Rydberg blockade on a 9-site patch of the triangular lattice, at detuning Δ = 0

9 atoms sit on a triangular grid of spacing 1 (dots are empty):
   .   1   2
 3   4   5   6
   7   8   9
A radius of 1.3 blockades 16 pairs: 1–2, 1–4, 1–5, 2–5, 2–6, 3–4, 3–7, 4–5, 4–7, 4–8, 5–6, 5–8, 5–9, 6–9, 7–8, 8–9. No such pair may be doubly excited. In units of half the Rabi frequency, H = −Σ σˣᵢ − Δk on the allowed configurations, where k counts excited atoms and Δ = 0. Bound the lowest energy E₀.

Bounds, including those on Hψ/ψ, ⟨k⟩ and the cliques' levels, are rounded outwards (lower ones down, upper ones up). Widths come from the printed bounds.

Keeping the blockade only inside the cliques {1,2}, {3,4,7}, {5,8,9}, {6} enlarges the space, which can only lower the energy. Each clique is then a superatom whose drive grows as √size, with lowest level −√3 > −1.733, −√2 > −1.415 and −√1 = −1, so E₀ ≥ −2×1.733 − 1.415 − 1 = −5.881.

Off-diagonal elements are ≤ 0, so E₀ ≥ min Hψ/ψ for any ψ > 0 (Barta). The N(k) configurations with k excitations leave at most F(k) atoms free to be excited. Take ψ = 0.67ᵏ. Then Hψ/ψ (last column) is lowest for an excited set that leaves the most free:
k | N | such a set | its free atoms | F | −k/0.67 − 0.67F ≥
0 | 1 | {} | {1…9} | 9 | −6.03
1 | 9 | {3} | {1,2,5,6,8,9} | 6 | −5.52
2 | 20 | {1,3} | {6,8,9} | 3 | −5
3 | 11 | {1,3,6} | {8} | 1 | −5.15
4 | 1 | {1,3,6,8} | {} | 0 | −5.98
So this ψ gives E₀ ≥ −6.03. From above, ψ = 0.55ᵏ weights the rows by N×0.3025ᵏ ≈ 1, 2.72, 1.83, 0.304, 0.00837. The unrounded weights give ⟨k⟩ ≥ 1.249, so E₀ ≤ −(2/0.55)⟨k⟩ ≤ −4.54.

Now let ψ be any function of k. Barta gives E₀ ≥ −5.31 if every ratio r(k) = ψ(k+1)/ψ(k) has F(k)r(k) ≤ 5.31 − k/r(k−1). Rounding each down:
  r(0) = 5.31/9 → 0.59
  r(1) = (5.31 − 1/0.59)/6 → 0.602
  r(2) = (5.31 − 2/0.602)/3 → 0.662
  r(3) = (5.31 − 3/0.662)/1 → 0.778
and finally 5.31 − 4/0.778 ≈ 0.17 ≥ 0. This is a tridiagonal eigenproblem with squared off-diagonals (k+1)F(k) = 9, 12, 9, 4. Rayleigh's upper bound replaces F(k) by its mean (k+1)N(k+1)/N(k), giving 9, 2²×20/9 ≈ 8.89, 3²×11/20 ≈ 4.95, 4²×1/11 ≈ 1.45.

Or each excited atom brings its own factor:
atoms | neighbours | factor | true occupation ≈
3 | 3: {4,7} | 0.74 | 0.30
1 | 1: {2,4,5} | 0.74 | 0.27
2 | 2: {1,5,6} | 0.6 | 0.14
6 | 6: {2,5,9} | 0.74 | 0.21
7 | 7: {3,4,8} | 0.48 | 0.12
9 | 9: {5,6,8} | 0.6 | 0.16
8 | 8: {4,5,7,9} | 0.74 | 0.20
4 | 4: {1,3,5,7,8} | 0.48 | 0.04
5 | 5: {1,2,4,6,8,9} | 0.3 | 0.02
Of the 42 configurations, none is worse than the first of these three:
  none excited, all free: −4×0.74 − 2×0.6 − 2×0.48 − 0.3 ≥ −5.420
  {5,7} excited, none free: −1/0.3 − 1/0.48 ≥ −5.417
  {2,7,9} excited, none free: −2/0.6 − 1/0.48 ≥ −5.417
So E₀ ≥ −5.420, against −6.03 with one factor.

Barta's and Rayleigh's bounds, each optimized separately, with parameters counted after symmetry and widths relative to the 4.6989 that driving provably gains:
  ψ(k), from the two tridiagonal eigenvalues (4 parameters): [−5.3043, −4.5738], 16%
  a factor per excited atom (9 parameters): [−5.4153, −4.6754], 16%
  × a function of k (12 parameters): [−5.0026, −4.6850], 6.8%
  × a factor per free atom (20 parameters): [−4.7501, −4.6978], 1.1%
  × pair factors at distance 2 in the blockade graph (29 parameters): [−4.7225, −4.6985], 0.51%
  eigenvector (all 42 configurations): [−4.6990, −4.6989]

Elsewhere ψ(k) gives [−1.94, −1.83] at Δ = −4, [−10.04, −8.95] at Δ = 2 and [−80.21, −80.07] at Δ = 20. For large Δ the ends approach −4Δ − 4/Δ and −4Δ − 1.45/Δ.